Sums of squares for the gap of a 5-state chain with a matrix-product ground state

On an infinite chain with the states |0⟩, |1⟩, |2⟩, |3⟩, |4⟩, Ω has amplitudes ⋯A(s₁)A(s₂)⋯, where
A(0) = [[0,1,0], [0,0,−1], [2,0,0]]
A(1) = [[0,0,1], [−2,0,0], [0,1,0]]
A(2) = [[0,0,1], [−1,0,0], [0,−1,0]]
A(3) = [[1,0,0], [0,−1,0], [0,0,−1]]
A(4) = [[0,2,0], [0,0,1], [1,0,0]]
In H = Σhᵢ, each h = 3P₁ + P₂ + 3P₃ acts on 2 adjacent sites. The P's project on the spans of these vectors:
P₁: |00⟩ − |04⟩ + |44⟩; |13⟩ + |23⟩ + |31⟩ + |32⟩; |23⟩ + |31⟩ − 2|32⟩ + |44⟩; |00⟩ + |04⟩ − |23⟩ + 2|31⟩ − |32⟩ − |44⟩; |00⟩ − 2|13⟩ + |23⟩ + |31⟩ + |32⟩ − |40⟩ − 2|44⟩
P₂: |14⟩ − |20⟩ − |24⟩ − |42⟩; |01⟩ − |20⟩ + |24⟩ + |33⟩ − |42⟩; |01⟩ + |02⟩ − |14⟩ + |24⟩ − |33⟩ − |41⟩; |10⟩ + |20⟩ − |24⟩ − |33⟩ + |41⟩ − |42⟩; 2|01⟩ − |02⟩ − |14⟩ − |41⟩; |02⟩ + 2|10⟩ − |20⟩ − |24⟩
P₃: |03⟩ + |12⟩ − |43⟩; |03⟩ + |30⟩ + |34⟩ + |43⟩; |03⟩ + 2|11⟩ − |12⟩ − |34⟩; |12⟩ + |21⟩ − 2|22⟩ − |34⟩; |11⟩ − |12⟩ − |21⟩ − |22⟩ − 2|30⟩
Bound the bulk gap Δ.

All bounds are rounded outwards (lower ones down, upper ones up). The percentage width comes from the printed bounds.

The entries of A(s₁)A(s₂) give the 2-site states that occur in Ω:
(1,1): −2|01⟩ − |02⟩ + 2|10⟩ + |14⟩ + 2|20⟩ + |24⟩ + |33⟩ − 4|41⟩ − 2|42⟩
(1,2): −|03⟩ + |11⟩ − |12⟩ + |21⟩ − |22⟩ + |30⟩ + 2|34⟩ − 2|43⟩
(1,3): −|00⟩ + |04⟩ − |13⟩ − |23⟩ + |31⟩ + |32⟩ − 2|40⟩ + 2|44⟩
(2,1): −2|00⟩ − |04⟩ − 2|13⟩ − |23⟩ + 2|31⟩ + |32⟩ + 2|40⟩ + |44⟩
(2,2): −|01⟩ + |02⟩ − 2|10⟩ − 4|14⟩ − |20⟩ − 2|24⟩ + |33⟩ + |41⟩ − |42⟩
(2,3): |03⟩ − 2|11⟩ − 2|12⟩ − |21⟩ − |22⟩ + |30⟩ − |34⟩ − |43⟩
(3,1): 2|03⟩ − 2|11⟩ − |12⟩ + 2|21⟩ + |22⟩ − 2|30⟩ − |34⟩ + |43⟩
(3,2): 2|00⟩ + 4|04⟩ − |13⟩ + |23⟩ − |31⟩ + |32⟩ + |40⟩ + 2|44⟩
(3,3): 2|01⟩ + 2|02⟩ − |10⟩ + |14⟩ + |20⟩ − |24⟩ + |33⟩ + |41⟩ + |42⟩
They span 9 of 25 dimensions. Products of length 2 span all 3×3 matrices and 3 sites have exactly 9 zero-energy states. So on any longer stretch those differ only by their end indices, and Ω is the infinite chain's only one.

The transfer map E(X) = ΣA(s)XA(s)ᵀ is [[1,5,2], [5,1,2], [5,2,1]] on X₁₁,X₂₂,X₃₃ and [[−1,1,−3], [−1,1,−1], [4,0,−1]] on X₁₂,X₂₃,X₃₁ (likewise transposed). From (x + 4)(x + 1)(x − 8)(x³ + x² + 12x − 8)² = 0 its top eigenvalue is λ = 8, with left eigenvector L = diag(15, 13, 8) and right R = diag(1, 1, 1). The next in modulus is −4, so the correlation length is 1.44.

One site has density matrix [[20,0,0,0,11], [0,25,11,0,0], [0,11,12,0,0], [0,0,0,12,0], [11,0,0,0,27]]/96. A single mode Σₓe^(ikx)(Oₓ − ⟨O⟩)Ω is orthogonal to Ω, so Δ is at most its energy f/S, where f and S are the Fourier sums over all x of ⟨O₀†HOₓ⟩ and of the connected Cₓ = ⟨O₀†Oₓ⟩. Cₓ and S come from unrounded values. The 9 best distinct bounds from the |s⟩⟨t|, with k the best multiple of π/2 or π/3 for each O:
O | ⟨O⟩ | C₀, C₁, C₂ | f | k | S | Δ ≤
|0⟩⟨1| | 0 | 25/96, −25/1152, −143/9216 | 0.469 − 0.105 cos k | π/2 | 0.298 | 1.58
|0⟩⟨3| | 0 | 1/8, −17/1152, 1/512 | 0.255 − 0.00578 cos k | 2π/3 | 0.149 | 1.74
|1⟩⟨0| | 0 | 5/24, −25/1152, −143/9216 | 0.426 − 0.0569 cos k | π/2 | 0.246 | 1.74
|1⟩⟨1| | 25/96 | 0.193, −229/9216, 61/4608 | 0.460 + 0.0321 cos k | π | 0.296 | 1.45
|1⟩⟨2| | 11/96 | 0.112, −47/3072, 1/256 | 0.262 − 0.0260 cos k | π | 0.156 | 1.85
|1⟩⟨3| | 0 | 1/8, −59/2304, −17/18432 | 0.2551 − 0.04111 cos k | 2π/3 | 0.1649 | 1.68
|4⟩⟨2| | 0 | 1/8, −1/192, −55/9216 | 0.2577 − 0.004233 cos k | π/2 | 0.1401 | 1.84
|4⟩⟨3| | 0 | 1/8, −55/2304, 1/1536 | 0.2555 − 0.03980 cos k | 2π/3 | 0.1606 | 1.72
|4⟩⟨4| | 9/32 | 207/1024, −103/3072, 103/6144 | 0.444 + 0.0485 cos k | π | 0.336 | 1.18
Optimizing a plane wave of one tensor B that replaces the A's on 1, 2, 3 sites (36, 180, 900 parameters, 7 s) gives Δ ≤ 0.363, 0.315, 0.304 at k = π.

Lower bounds. Let εₘ be the least nonzero level of m consecutive terms with open ends. Terms more than 1 apart commute, so their products are ≥ 0, and ‖h‖ ≤ 3. Squaring the block and adding its translates, as Knabe did, then gives Δ ≥ (mεₘ − 3)/(m − 1), which no length below makes positive. More flexibly, a semidefinite program makes Σᵢⱼhᵢhⱼ/(m − |i − j|) − γΣhᵢ/m + Y⊗1 − 1⊗Y ≥ 0 on the block, where Y acts on the excited states of m − 1 terms, within each class of strings that they connect. Over all translates Y cancels and only distant products are missing, so H² ≥ γH and Δ ≥ γ.
m | largest matrix | εₘ ≥ | unknowns in Y | γ | seconds
2 | 42 | 0.2194 | 51 | fails (≈ −1.1) | 0.06
3 | 209 | 0.2534 | 2301 | 0.0665 | 5

What mattered at m = 3. Each version of that inequality is limited by a worst block state (uncertified), whose products at distance 0, 1, … add up to about the best γ, in units of its energy. With Y = 0 it has 22, 52, 26% of its energy on successive terms, whereas Y forces equal shares.
version | % of its energy in the leading parts of h | products by distance | γ
Y = 0 | P₁: 37, P₃: 33, P₂: 30 | 2.406, −3.169, 0.124 | none
no products beyond distance 1 | P₂: 35, P₁: 35, P₃: 30 | 2.296, −2.775 | none
full | P₁: 34, P₃: 34, P₂: 32 | 2.3683, −2.4583, 0.1566 | 0.0665
The best trial state puts 35, 24, 41% of its energy in P₁, P₂, P₃.

So 0.0665 ≤ Δ ≤ 0.304, a width of 78% of the upper bound. A ring of 6 sites has gap 0.267 (uncertified).